Klein–Gordon levels of a spinless particle in the Tietz potential, from both sides

In the continuum in two dimensions (ħ = c = 1, unit mass), (E − V)²ψ = (1 − ∇²)ψ with V = −1.2/(r(1 + 0.005r)²). The less singular solution is taken at r = 0. Bound the lowest positive E for |m| = 2, |m| = 3 and |m| = 4. Errors are relative to the binding energy 1 − E.

Bounds are rounded outwards (lower ones down, upper ones up). Errors come from the printed numbers.

In each sector, and for any φ(r), completing a square gives 1 − ∇² ≥ M = 1 + φ′ + (2|m| + 1)φ/r − φ². A solution needs (E − V)² ≥ M somewhere, and V ≤ 0, so E ≥ inf L with L = V + √M. From above, a trial energy E < 1 is at or above the level once ⟨(E − V)²⟩ ≥ 1 + ⟨p²⟩ in some state, so any reduced radial function u gives E ≤ ⟨V⟩ + √(1 + ⟨p²⟩ − ⟨V²⟩ + ⟨V⟩²). From a simple start, and with coefficients from convex optimization, each step adds the term that does best and can be rounded and proved in interval arithmetic, with near ties going to the shorter formula. A few of the others, picked by rank, are compared with it, using unrounded and uncertified optima. The tables give L at a few radii, the lower bound's error, and the time to round and prove it. Errors are measured from the middle of a validated node count's interval.

Take |m| = 2. As V ≥ −1.2/r, N = ½ + √(4 − 1.44) ≈ 2.10000 gives E ≥ N/√(N² + 1.44) ≥ 0.868 (9.8%).
1. With φ = 0.46/r + 0.479, M = 1.6284/r² + 1.95432/r + 0.770559 and L ≥ 0.8777, tightest at r ≈ 3.1 and ∞.
2. Adding r e^(−0.2r) removes 87% of the error. That gain would be 98% as large with r/(25 + r²) and 55% with r/(400 + r²). With φ = 0.42/r + 0.4757 + 0.008r e^(−0.2r), M = 1.5036/r² + 1.978912/r + 0.77370951 + 0.04128e^(−0.2r) − 0.0092112r e^(−0.2r) − 0.000064r²e^(−0.4r) and L ≥ 0.87954, tightest at r ≈ 1.8 and 5.3.
3. Adding r/(400 + r²) removes 37% of the error. That gain would be 99% as large with r e^(−0.05r) and 19% with r e^(−5r). With φ = 0.426/r + 0.4756 + 0.006r e^(−0.2r) + 0.31r/(400 + r²), φ′ + 5φ/r = 1.704/r² + 2.378/r + 0.0012(30 − r)e^(−0.2r) + 1.24(600 + r²)/(400 + r²)² and L ≥ 0.87964, tightest at r ≈ 2.4 and 6.1.
4. Adding e^(−0.1r) removes 98% of the error. That gain would be 99.8% as large with 1/(20 + r) and 61% with r/√(0.25 + r²). With φ = 0.40001/r + 0.4753 + 0.00062r e^(−0.2r) + 0.53r/(400 + r²) + 0.020562e^(−0.1r), φ′ + 5φ/r = 1.60004/r² + 2.3765/r + 0.000124(30 − r)e^(−0.2r) + 2.12(600 + r²)/(400 + r²)² + 0.0020562(50/r − 1)e^(−0.1r) and L ≥ 0.8798076, tightest at r ≈ 2.9 and 7.0.
A node count gives 0.87981065 < E < 0.87981066.
step | L(1) | L(2.7) | L(4.7) | L(7.3) | L(10) | error | time
1 | 0.8984 | 0.8779 | 0.8788 | 0.8808 | 0.8823 | 1.8% | 50 ms
2 | 0.88131 | 0.87968 | 0.87958 | 0.87985 | 0.88092 | 0.23% | 0.1 s
3 | 0.88362 | 0.87966 | 0.87969 | 0.87969 | 0.88009 | 0.14% | 0.3 s
4 | 0.8798118 | 0.8798077 | 0.8798088 | 0.8798078 | 0.8798255 | 0.0025% | 0.5 s
u = r^(5/2) e^(−0.58r) has ⟨p²⟩ = 0.3364, ⟨V⟩ ≈ −0.266848 and ⟨V²⟩ ≈ 0.090544, so the root is about 1.147634 and E ≤ 0.88079 (0.81%). u = r^2.1 e^(−0.495r) has ⟨p²⟩ ≈ 0.3500357143, ⟨V⟩ ≈ −0.2713109882 and ⟨V²⟩ ≈ 0.0985642132, so the root is about 1.1511216936 and E ≤ 0.879810706 (0.000042%). The Schrödinger level, near 0.8963 with its rest mass, is too high by about 14%.

Take |m| = 3. As V ≥ −1.2/r, N = ½ + √(9 − 1.44) ≈ 3.24955 gives E ≥ N/√(N² + 1.44) ≥ 0.9380 (22%).
1. With φ = 0.5/r + 0.319, M = 2.75/r² + 1.914/r + 0.898239 and L ≥ 0.9477, tightest at r ≈ 8.1 and ∞.
2. Adding 1/(50 + r) removes 91% of the error. That gain would be 97% as large with r e^(−0.1r). With φ = 0.251/r + 0.315 + 1.73/(50 + r), M = 1.442999/r² + 2.04687/r + 0.900775 + 11.24154/(r(50 + r)) − 1.0899/(50 + r) − 4.7229/(50 + r)² and L ≥ 0.94905, tightest at r ≈ 9.3.
3. Adding r e^(−0.02r) removes 99% of the error. That gain would be 99% as large with e^(−0.05r). With φ = 0.25046/r + 0.306 + 2.0094/(50 + r) + 0.00054815r e^(−0.02r), φ′ + 7φ/r = 1.50276/r² + 2.142/r + 4.0188(175 + 3r)/(r(50 + r)²) + 0.000010963(400 − r)e^(−0.02r) and L ≥ 0.94918922, tightest at r ≈ 6.9 and 15.
A node count gives 0.949190118 < E < 0.949190119.
step | L(4) | L(6.7) | L(10) | L(15) | L(20) | error | time
1 | 0.9561 | 0.9482 | 0.9481 | 0.9496 | 0.9508 | 2.9% | 40 ms
2 | 0.94976 | 0.94915 | 0.94906 | 0.94925 | 0.94952 | 0.28% | 0.1 s
3 | 0.94919479 | 0.94918924 | 0.94918971 | 0.94918923 | 0.94919307 | 0.0018% | 0.3 s
u = r^(7/2) e^(−0.37r) has ⟨p²⟩ = 0.1369, ⟨V⟩ ≈ −0.1157573 and ⟨V²⟩ ≈ 0.0160551, so the root is about 1.0650092 and E ≤ 0.949252 (0.12%). u = r^3.24 e^(−0.343r) has ⟨p²⟩ ≈ 0.1374267967, ⟨V⟩ ≈ −0.1159439071 and ⟨V²⟩ ≈ 0.0163590558, so the root is about 1.0651341373 and E ≤ 0.94919024 (0.00024%).

Take |m| = 4. As V ≥ −1.2/r, N = ½ + √(16 − 1.44) ≈ 4.31576 gives E ≥ N/√(N² + 1.44) ≥ 0.9634 (41%).
1. With φ = 0.7/r + 0.23, M = 5.11/r² + 1.748/r + 0.9471 and L ≥ 0.973, tightest at r ≈ 14.
2. Adding r e^(−0.05r) removes 94% of the error. That gain would be 99% as large with r/(400 + r²). With φ = 0.35/r + 0.226 + 0.003736r e^(−0.05r), M = 2.6775/r² + 1.8758/r + 0.948924 + 0.0347448e^(−0.05r) − 0.001875472r e^(−0.05r) − 0.000013957696r²e^(−0.1r) and L ≥ 0.973953, tightest at r ≈ 9.3 and 20.
A node count gives 0.974017422 < E < 0.974017423.
step | L(7) | L(12) | L(18) | L(24) | L(30) | error | time
1 | 0.9806 | 0.9732 | 0.9734 | 0.9744 | 0.9753 | 3.9% | 50 ms
2 | 0.974179 | 0.973990 | 0.973962 | 0.973999 | 0.974243 | 0.25% | 0.1 s
u = r^(9/2) e^(−0.27r) has ⟨p²⟩ = 0.0729, ⟨V⟩ ≈ −0.0614678 and ⟨V²⟩ ≈ 0.0044074, so the root is about 1.0355051 and E ≤ 0.974038 (0.079%). u = r^4.27 e^(−0.26r) has ⟨p²⟩ ≈ 0.075104579, ⟨V⟩ ≈ −0.062523008 and ⟨V²⟩ ≈ 0.004597275, so the root is about 1.036540607 and E ≤ 0.97401760 (0.00068%).

Without the node counts, the best bounds above put the steps from one of these levels to the next between 0.0693785 and 0.0693827, and between 0.024762 and 0.024829.